Relaxation rate of a birth–death process with saturable gain

A count n = 0, 1, 2, … rises by one at rate b(n) = 16(n + 1)/(n + 5) (saturable gain) and falls by one at rate d(n) = 0.5n + 0.02n(n − 1)(n − 2) (decay + three-body loss). Bound the generator's gap Δ, with no cut-off on n.

Bounds are rounded outwards (lower ones down, upper ones up), and the constant B in Hardy's inequality is rounded up. Percentages come from the printed bounds.

For any observable f, the differences f(n+1) − f(n) decay under a tridiagonal matrix whose row n is −d(n), a(n) = b(n) + d(n+1), −b(n+1). Constants drop out, so its lowest level is Δ. A positive trial vector with successive ratios v(n) gives Chen's Barta-type bound Δ ≥ inf κ(n), κ = a(n) − d(n)/v(n−1) − b(n+1)v(n).
With v = 1, κ = (3n⁴ + 30n³ + 82n² + 185n − 2450)/[50(n + 5)(n + 6)], and runs −49/30, −43/42, −0.523, −13/450, 0.509, 1.12, …. Its least value is at n = 0, and gives no bound.

From π(n+1)/π(n) = b(n)/d(n+1), the equilibrium π runs 0.000077, 0.00049, 0.0026, 0.0111, 0.0359, 0.0861, 0.1531, 0.2025, 0.2015, 0.1531, 0.0902, 0.0418, 0.0155, 0.0046, …, with median 8. Hardy's inequality gives Δ ≥ 1/(4B), where B is the largest product of a tail's probability and the resistance Σ1/(πb) between it and the median. From the unrounded π, the largest on each side are 0.0000769 × 4515 for n ≤ 0 and 0.154 × 1.02 for n ≥ 10. So Δ ≥ 1/(4 × 0.348) ≥ 0.718.

To force κ ≥ x, take p(n) = b(n+1)v(n) from the pivots p(n) = a(n) − x − b(n)d(n)/p(n−1). Long values of b, d and a are shown to five digits, but used unrounded:
n | b | d | a | p at x = 2.16, rounded down | at 2.18, up
0 | 3.2 | 0 | 3.7 | 1.54 | 1.52
1 | 16/3 | 0.5 | 19/3 | 2.44 | 2.4
2 | 48/7 | 1 | 2967/350 | 3.5 | 3.44
3 | 8 | 1.62 | 10.48 | 4.61 | 4.54
4 | 80/9 | 2.48 | 1133/90 | 5.64 | 5.56
5 | 9.6 | 3.7 | 15 | 6.54 | 6.44
6 | 112/11 | 5.4 | 1967/110 | 7.31 | 7.17
7 | 32/3 | 7.7 | 1604/75 | 7.99 | 7.76
8 | 144/13 | 10.72 | 25.657 | 8.63 | 8.18
9 | 80/7 | 14.58 | 1079/35 | 9.36 | 8.28
10 | 176/15 | 19.4 | 1111/30 | 10.5 | 7.37
11 | 12 | 25.3 | 44.4 | 13.3 | 1.03
12 | 208/17 | 32.4 | 53.055 | – | −334
As p(11) ≥ b(12), continue with v = 1. Then κ(12 + j) − 2.16 ≥ (3j⁴ + 174j³ + 3646j² + 32069j + 92578)/[50(j + 17)(j + 18)] ≥ 0, so Δ ≥ 2.16. The pivot −334 shows that a finite block has a level at or below 2.18, so Δ ≤ 2.18.

The same two tests, with x optimized:
pivots kept | tail v | Δ ≥ | Δ ≤ | width over the best upper bound | seconds
2 | 1 | none | 2.92 | – | 0.1
5 | 1 | 0.321 | 2.44 | 98% | 0.1
7 | 1 | 1.29 | 2.34 | 48% | 0.1
9 | 1 | 1.99 | 2.254 | 12% | 0.1
11 | 1 | 2.155 | 2.191 | 1.7% | 0.1
14 | 1 | 2.16918 | 2.16976 | 0.027% | 0.1
16 | 1 | 2.16931 | 2.16933 | <0.001% | 0.1

So 2.16931 ≤ Δ ≤ 2.16933, a width of under 0.001% of the upper bound. Hardy reaches 33% of that bound. The test function n has ⟨b⟩/Var n ≈ 10.8/3.69, about 1.35 times that bound (uncertified).